Quantum bond vibrations in a C₂₀H₁₄²⁺ skeleton with three six-membered rings and one eight-membered ring

In a Su–Schrieffer–Heeger model without Coulomb terms, 18 π electrons in all, each of spin ½, move on 20 carbon atoms, bonded along 1–2–3–4–5–6–7–8–9–10–11–12–13–14–1, 4–13, 6–11, 7–20–19–18–17–16–15–8. The one-electron matrix h has −t on each of the 23 bonds, and each t is the coordinate of its own untruncated oscillator, with the potential (t − 1)²/κ and the quantum ω. In units of an unstrained bond's hopping, κ = 0.4 and ω = 0.1. Enclose the ground energy E, counted from the free oscillators' zero-point energy.

Bounds are rounded outwards (lower ones down, upper ones up), and both terms of a bond's energy are rounded so as to lower it. The tables' gaps come from the printed numbers.

At t = 1, det(x + h) = x²⁰ − 23x¹⁸ + 221x¹⁶ − 1162x¹⁴ + 3674x¹² − 7210x¹⁰ + 8712x⁸ − 6165x⁶ + 2261x⁴ − 311x² + 1. The occupied Hückel levels are −2.478, −2.166, −1.811, −1.574, −1.486, −1.322, −1.120, −0.950, −0.545, which before rounding give −26.903. A Lewis structure that doubles 1–14, 2–3, 4–13, 5–6, 7–20, 8–15, 9–10, 11–12, 16–17, at t = 1.4, gives E ≤ −9·2.4 = −21.6.

At any geometry the electrons' energy is at least −tr|X| − 2μ, with X = h − μ, and tr|X| ≤ tr(A + XA⁻¹X)/2 for every matrix A > 0. That is quadratic in the t's, so H lies above a set of softened harmonic oscillators. For μ = 0 and a diagonal A, each atom adds −A/2. A bond gains −ct², with c the mean of 1/A on its two atoms, and its ground energy is −c/(1 − κc) + (ω/2)(√(1 − κc) − 1).
A = 1.9, as in McClelland's bound, gives E ≥ −20·0.95 − 23(0.6667 + 0.0056) = −34.4629. Better, take A = 1.8 on the 14 atoms with two bonds and 2.2 on the six atoms with three bonds:
nine bonds of type 2–2: c = 5/9, 1 − κc = 7/9, energy −0.7143 − 0.006
ten bonds of type 2–3: c = 50/99, 1 − κc = 79/99, energy −0.633 − 0.0054
four bonds of type 3–3: c = 5/11, 1 − κc = 9/11, energy −0.5556 − 0.0048
So E ≥ −(14·1.8 + 6·2.2)/2 − 9·0.7203 − 10·0.6384 − 4·0.5604 = −34.3083.

From above, relaxing the bonds to t = 1 + κp, with p the bond order, moves the levels to −3.03, −2.66, −2.25, −1.96, −1.83, −1.65, −1.39, −1.17, −0.71, at an elastic cost of 3.207. From the unrounded levels, that determinant gives E ≤ −30.104, and mixing in states with one phonon and one electron–hole pair gives E ≤ −30.157 (50 ms). The unrounded levels' HOMO–LUMO gap goes from 0.488 to 0.646. The tables give upper minus lower bound relative to the upper bound's gain over Hückel, here 3.254. The choice A = |X|, with μ at the Fermi level, makes the inequality exact at one geometry. At the relaxed one its diagonal is 1.68, 1.67, 1.62, 1.97, 1.55, 1.94, 1.87, 1.91, 1.63, 1.60, 1.96, 1.54, 1.97, 1.62, 1.55, 1.62, 1.60, 1.60, 1.62, 1.56. The first two rows are worked above, and each later bound is a separate certificate with a full matrix A.
A | E ≥ | gap
a number | −34.4629 | 132%
by number of bonds | −34.3083 | 128%
|X| with every t ≈ 1.23 | −30.375 | 6.7%
|X| at the relaxed geometry | −30.342 | 5.7%
optimized (40 ms) | −30.334 | 5.4%

At the relaxed geometry the comparison potential touches the true one and is convex, so for classical nuclei that geometry is the global minimum (to 10⁻⁶ in energy). The optimized A leaves frequencies of 0.67 to 0.90 times ω. Against the determinant it loses 0.230, 2.6% of that in the potential's minimum and 97.4% in zero-point energy, while the phonon admixture gains 0.053. Uncertified:
bonds | Hückel p | relaxed t | mean t in the lower bound
1–2 | 0.60 | 1.23 | 1.23
1–14, 2–3 | 0.72 | 1.29 | 1.29
3–4, 13–14 | 0.55 | 1.22 | 1.22
4–5, 7–20, 12–13 | 0.57 | 1.23 | 1.23
4–13 | 0.49 | 1.20 | 1.20
5–6, 11–12 | 0.63 | 1.26 | 1.25
6–7, 6–11 | 0.48 | 1.19 | 1.19
7–8 | 0.46 | 1.18 | 1.18
8–9 | 0.56 | 1.22 | 1.22
8–15 | 0.53 | 1.21 | 1.21
9–10 | 0.73 | 1.30 | 1.29
10–11 | 0.51 | 1.19 | 1.20
15–16 | 0.64 | 1.26 | 1.26
16–17, 17–18 | 0.61 | 1.24 | 1.24
18–19 | 0.62 | 1.25 | 1.24
19–20 | 0.62 | 1.25 | 1.25

one change | range of relaxed t | E ≥, relaxed A | E ≥, optimized A | E ≤ | gap
ω = 0.03 | as above | −30.176 | −30.175 | −30.121 | 1.7%
ω = 0.3 | as above | −30.814 | −30.762 | −30.245 | 15%
ω = 0.5 | as above | −31.287 | −31.163 | −30.317 | 25%
ω = 1 | as above | −32.469 | −32.088 | −30.458 | 46%
κ = 0.1 | 1.05 to 1.07 | −27.767 | −27.766 | −27.717 | 6.0%
κ = 0.2 | 1.09 to 1.15 | −28.627 | −28.625 | −28.531 | 5.8%
κ = 0.3 | 1.14 to 1.22 | −29.485 | −29.481 | −29.344 | 5.6%
κ = 1.2 | 1.53 to 1.94 | unstable | −37.135 | −36.651 | 5.0%
κ = 1.5 | 1.63 to 2.20 | unstable | −39.711 | −39.091 | 5.1%